Flux 0 or π in the Hubbard model on a chain with four-rings and five sites per cell

Spin-½ electrons move on an infinite one-dimensional lattice with sites A, B, C, D and E in each cell. Each cell's bonds, with the far end's cell offset in brackets, are of four types:
  α: A–B, A–C
  β: B–D, B–E, C–D, C–E
  γ: A–A(1)
  δ: B–C(1)
Coordination numbers are 4 for A, B and C, and 2 for D and E.

  H = −Σ_bonds t T_ij + Σ_sites U d_i,

with T_ij = Σ_σ (c†_iσ c_jσ + h.c.), n_i = n_i↑ + n_i↓ and d_i = n_i↑ n_i↓. Here t = 1 and U = 2. In a second model t has the opposite sign on A–B, in every cell. Which has the lower ground-state energy per site e, at n = 1/5, 2/5, 4/5, 1 and 6/5 electrons per site?

Bounds are rounded outwards (lower ones down, upper ones up). Gaps come from the printed numbers.

Only the product of signs around a ring matters. The mean diagonal element of the k-th power of the matrix −t_ij sums closed walks of k steps. For k = 2 to 6 it is 3.2, 0, 25.6, 0 and 243.2 in the first model, and 3.2, 0, 16, 0 and 89.6 in the second, so rings of four sites tell them apart.

Lower bounds come from Anderson's argument. In a symmetry-averaged state equivalent terms have equal means, so one cell of H − μ Σ n_i has the same mean as any cluster operator h with the same total coefficient for each type of term. That mean is at least the lowest level of h over all particle numbers, or the sum of these if several clusters share h. The equivalent sites are B ~ C and D ~ E. In the second model the symmetries may change signs of c, so within a type a hopping on a reversed bond counts with a minus sign. The coefficients are optimized on the sites A0 B0 A1 C1 (I) and B0 C0 D0 E0 (II), and then on A0 B0 A1 B1 C1 D1 E1 C2, there with T_ij and S_i·S_j allowed on further pairs (S_i the spin at i), in 8 s a point. Sites are named by position, so B1 is site B of cell 1. Upper bounds are from matrix-product states of bond dimension up to 56. The gap between the two is given relative to the energy that the upper bound gains over uncorrelated sites, filled at random so as to minimize just the on-site terms.

For the first model at n = 4/5, with sites numbered from 1 as listed, the coefficients on four sites, at μ = 0.43, round to
  h on I = −2(T_12 + T_34)/2 − T_13 − T_24 + 2(d_1 + d_3)/2 + 2.21(d_2 + d_4)/2 − 0.43(n_1 + n_3)/2 − 0.5(n_2 + n_4)/2.
  h on II = −4(T_13 + T_14 + T_23 + T_24)/4 + 1.79(d_1 + d_2)/2 + 4(d_3 + d_4)/2 − 0.36(n_1 + n_2)/2 − 0.86(n_3 + n_4)/2.
With 0, 1, 2, … electrons the lowest levels are about 0.00, −2.23, −4.241, −4.231, −4.241, −3.64, −3.07, −0.47, 2.35 on I; 0.00, −2.31, −4.327, −4.322, −4.325, −3.76, −2.71, 0.16, 3.35 on II. The proved minima give e ≥ [−4.2410 − 4.3267 + 0.43 × 4]/5 ≥ −1.370.

For the second, the coefficients on four sites, at μ = 0.44, round to
  h on I = 1.25 T_12 − 0.75 T_34 − T_13 − T_24 + 1.22 d_1 + 0.78 d_3 + 2.34 d_2 + 1.65 d_4 − 0.35 n_1 − 0.09 n_3 − 0.59 n_2 − 0.29 n_4.
  h on II = −4(T_13 + T_14 + T_23 + T_24)/4 + 0.01(d_1 + d_2)/2 + 4(d_3 + d_4)/2 − 0.88(n_3 + n_4)/2.
The levels are about 0.00, −2.11, −3.66, −4.87, −5.649, −4.07, −2.09, 0.29, 3.35 on I; 0.00, −2.23, −4.252, −4.253, −4.252, −4.247, −3.30, −0.68, 2.25 on II. The proved minima give e ≥ [−5.6486 − 4.2527 + 0.44 × 4]/5 ≥ −1.629. A separate certificate, not shown, has less rounded coefficients, and its own minima over all particle numbers give −1.628.

The table's other lower bounds, including all those on 8 sites, come from separate certificates that are not shown. Unless stated otherwise, what follows uses the better lower bound in each row.
n | model | lower bound, 4 sites | lower bound, 8 sites | upper bound | uncorrelated sites | gap
1/5 | first | −0.687 | −0.677 | −0.613 | 0 | 10%
1/5 | second | −0.566 | −0.522 | −0.495 | 0 | 5.5%
2/5 | first | −1.296 | −1.040 | −0.992 | 0 | 4.8%
2/5 | second | −1.092 | −0.967 | −0.885 | 0 | 9.3%
4/5 | first | −1.370 | −1.228 | −1.043 | 0 | 18%
4/5 | second | −1.628 | −1.347 | −1.238 | 0 | 8.8%
1 | first | −1.281 | −1.120 | −0.945 | 0 | 19%
1 | second | −1.532 | −1.250 | −1.138 | 0 | 9.8%
6/5 | first | −0.970 | −0.828 | −0.636 | 0.400 | 19%
6/5 | second | −1.228 | −0.947 | −0.838 | 0.400 | 8.8%

The second energy minus the first lies, at
  n = 1/5: between −0.522 + 0.613 = 0.091 and −0.495 + 0.677 = 0.182, so the first model is lower.
  n = 2/5: between −0.967 + 0.992 = 0.025 and −0.885 + 1.040 = 0.155, so the first model is lower.
  n = 4/5: between −1.347 + 1.043 = −0.304 and −1.238 + 1.228 = −0.01, so the second model is lower.
  n = 1: between −1.250 + 0.945 = −0.305 and −1.138 + 1.120 = −0.018, so the second model is lower.
  n = 6/5: between −0.947 + 0.636 = −0.311 and −0.838 + 0.828 = −0.01, so the second model is lower.
The 4-site bounds already decide n = 1/5. By continuity the two energies cross between n = 2/5 and 4/5.